A bulk donor with Rashba coupling, in an in-plane Zeeman field

In effective atomic units, H = ½p² + 0.2(σ_xp_y − σ_yp_x) − 0.05σ_x − 1/r, with Pauli matrices σ. Enclose E, the lowest level with even parity under x → −x combined with σ_x and odd parity in z, in the 3D continuum.

Bounds are rounded outwards (lower ones down, upper ones up). Gaps and percentages come from the printed numbers.

Without the attraction, H₀ has the lowest band ½p² − √((0.2p_y − 0.05)² + (0.2p_x)²). At its minimum the spin lies along the field, and the energy is E₀ = −0.2²/2 − 0.05 = −0.07. Below, a label (m, spin) stands for its normalized projection on the mirror sector.

Absorbing the coupling into a matrix gauge field costs at most (0.04 + 0.04)/2, so the diamagnetic inequality in z > 0 gives E ≥ −0.125 − 0.04 − 0.05 = −0.215. Giving 0.355p² to the attraction puts its lowest level in this sector, n = 2, at −0.125/0.71. Then the band of H₀ − 0.355p² starts at −0.2²/0.58 − 0.05 = −69/580. Together, E ≥ −0.2951. From above, the trial function r e^(−λr) with nℓ, m, spin = 2p, 0, ↑ has ⟨H⟩ = 0.5λ² − 0.5λ − 0.05, and λ = 0.5 gives E ≤ −0.175.

To prove E ≥ ε, show that H − ε has no negative eigenvalue. For a share t of the kinetic energy, write H − ε = [t(p² + λ²)/2 − 1/r] + W. The bracket is diagonal in the Sturmians, which are Coulomb functions with the common exponent λ and ⟨1/r⟩ = 1. Its entries are tλn − 1, with n = radial nodes + ℓ + 1, so only the first few are negative. If W ≥ 0, then W ≥ WP(PWP)⁻¹PW for any projector P (Aronszajn), and with P on a few Sturmians that leaves a finite matrix. For one function φ, with w = ⟨s, Wφ⟩ on each Sturmian s, the determinant changes sign, so that one negative eigenvalue is lifted, if ⟨φ, Wφ⟩ + Σw²/(tλn − 1) < 0. Sturmians left out of a table have w = 0.

Take t = 0.67, λ = 0.6 and ε = −0.232. Then the band of H₀ − 0.335p² starts at −0.2²/0.66 − 0.05 = −73/660. That is at least ε + tλ²/2 = −0.1114, so W ≥ 0. For the single Sturmian φ with nℓ, m, spin = 2p, 0, ↑,
  Wφ = [0.396/r + 0.052 + 0.2(σ_xp_y − σ_yp_x) − 0.05σ_x]φ.
The table has each operator's element between s and φ at λ = 1. By scaling, w is their sum with the weights 0.052/0.6 ≈ 0.086667, 0.2 and −0.05/0.6 ≈ −0.083333, plus 0.396 for s = φ.
s (nℓ, m, spin) | overlap | σ_xp_y − σ_yp_x | σ_x | w | tλn − 1 | w²/(tλn − 1)
2p, 0, ↑ | 2 | 0 | 2 | 0.4027 | −0.196 | −0.8274
3p, 0, ↑ | −1 | 0 | −1 | −0.003334 | 0.206 | 5.4e-5
3d, 1, ↓ | 0 | −√2 | 0 | −0.2828 | 0.206 | 0.3882
The last column and ⟨φ, Wφ⟩ = 0.4027 add up to −0.036 < 0. That lifts the bracket's only negative entry, so E ≥ −0.232.

A mixture φ = Σ c·s does better, at t = 0.7, λ = 0.5 and ε = −0.209. Then the band of H₀ − 0.35p² starts at −0.2²/0.6 − 0.05 = −7/60. That covers ε + tλ²/2 = −0.1215. With ⟨X⟩ for ⟨s, Xφ⟩ at λ = 0.5,
  w = ⟨s, Wφ⟩ = 0.15·n·c + 0.084⟨1⟩ + 0.2⟨σ_xp_y − σ_yp_x⟩ − 0.05⟨σ_x⟩.
s (nℓ, m, spin) | c | ⟨1⟩ | ⟨σ_xp_y − σ_yp_x⟩ | ⟨σ_x⟩ | w | tλn − 1 | w²/(tλn − 1)
2p, 0, ↑ | 10 | 38.00 | −4.243 | 38.00 | 3.443 | −0.3 | −39.51
3p, 0, ↑ | 1 | −14.00 | 0 | −14.00 | −0.02600 | 0.05 | 0.014
3d, 1, ↑ | 1 | 6.000 | 0 | 18.00 | 0.05400 | 0.05 | 0.058
3d, 1, ↓ | 3 | 18.000 | −14.142 | 6.0000 | −0.2664 | 0.05 | 1.419
4p, 0, ↑ | 0 | −3.162 | 1.342 | −3.162 | 0.1609 | 0.4 | 0.065
4d, 1, ↑ | 0 | −2.449 | 0 | −7.348 | 0.1617 | 0.4 | 0.065
4d, 1, ↓ | 0 | −7.348 | −1.732 | −2.449 | −0.8412 | 0.4 | 1.769
4f, 2, ↓ | 0 | 0 | −2.449 | 0 | −0.4898 | 0.4 | 0.5998
4f, 0, ↑ | 0 | 0 | −4.025 | 0 | −0.8050 | 0.4 | 1.620
Here Σ cw = 33.66 and the last column sums to −33.90. Their total is negative, so E ≥ −0.209.

Now P takes all Sturmians with n ≤ N. The upper bound is Rayleigh–Ritz's in the same shells, with its own λ, and both are checked in interval arithmetic.
N | functions | λ | t | lower | upper | gap/binding | seconds, given λ
2 | 1 | 0.6 | 0.67 | −0.232 | −0.175 | 0.43 | 0.01
3 | 4 | 0.6 | 0.59 | −0.2058 | −0.2000 | 0.044 | 0.009
4 | 10 | 0.6 | 0.58 | −0.20317 | −0.20262 | 0.0041 | 0.009
6 | 35 | 0.6 | 0.58 | −0.20293110 | −0.2029286 | 1.9e-5 | 0.01
8 | 84 | 0.6 | 0.58 | −0.2029302760 | −0.2029302676 | 6.3e-8 | 0.02
The binding energy obeys 0.1329302676 ≤ E₀ − E ≤ 0.1329302760, and relative gaps use its lower end. The earlier lower bounds fall short of the best upper one by 9.1% (diamagnetic inequality), 69% (shared kinetic energy), 22% (one-function projection) and 4.6% (mixture).

Perturbation theory from −1/8 adds −0.05 at first order, and −0.04 (ℓ = 2) at second order. Its total, −0.2150, is below the best lower bound by 9.1% of the binding energy.

Keeping only the lowest angular momenta, at N = 6 and the same λ, with t searched afresh:
max ℓ | its weight in ψ at N = 8 (uncertified) | lower | upper
1 | 0.7955 | −0.233 | −0.174
2 | 0.1858 | −0.2054 | −0.2004
3 | 0.0172 | −0.20313 | −0.20268
4 | 0.0014 | −0.2029402 | −0.202913

The best Ritz function's moments (uncertified), with the first trial's in brackets, are ⟨1/r⟩ ≈ 0.259 (0.250), ⟨r⟩ ≈ 4.80 (5.00), ⟨σ_xp_y − σ_yp_x⟩ ≈ −0.268 (0) and ⟨σ_x⟩ ≈ 0.931 (1.00).

Other levels, bounded the same way:
sector | level | lower | upper | level − E ≥ | ≤
even mirror parity, even in z | 1 | −0.58580 | −0.58577 | −0.38287 | −0.38283
odd mirror parity, even in z | 1 | −0.49277 | −0.49273 | −0.28984 | −0.28979
odd mirror parity, odd in z | 1 | −0.14590 | −0.14588 | 0.05703 | 0.05706

Varying the Zeeman field:
Zeeman field | E₀ | binding at least | at most
0 | −0.02 | 0.13925 | 0.13926
0.025 | −0.045 | 0.13515 | 0.13516
0.05 | −0.07 | 0.13293 | 0.13294
0.1 | −0.12 | 0.13056 | 0.13057
0.2 | −0.22 | 0.12851 | 0.12852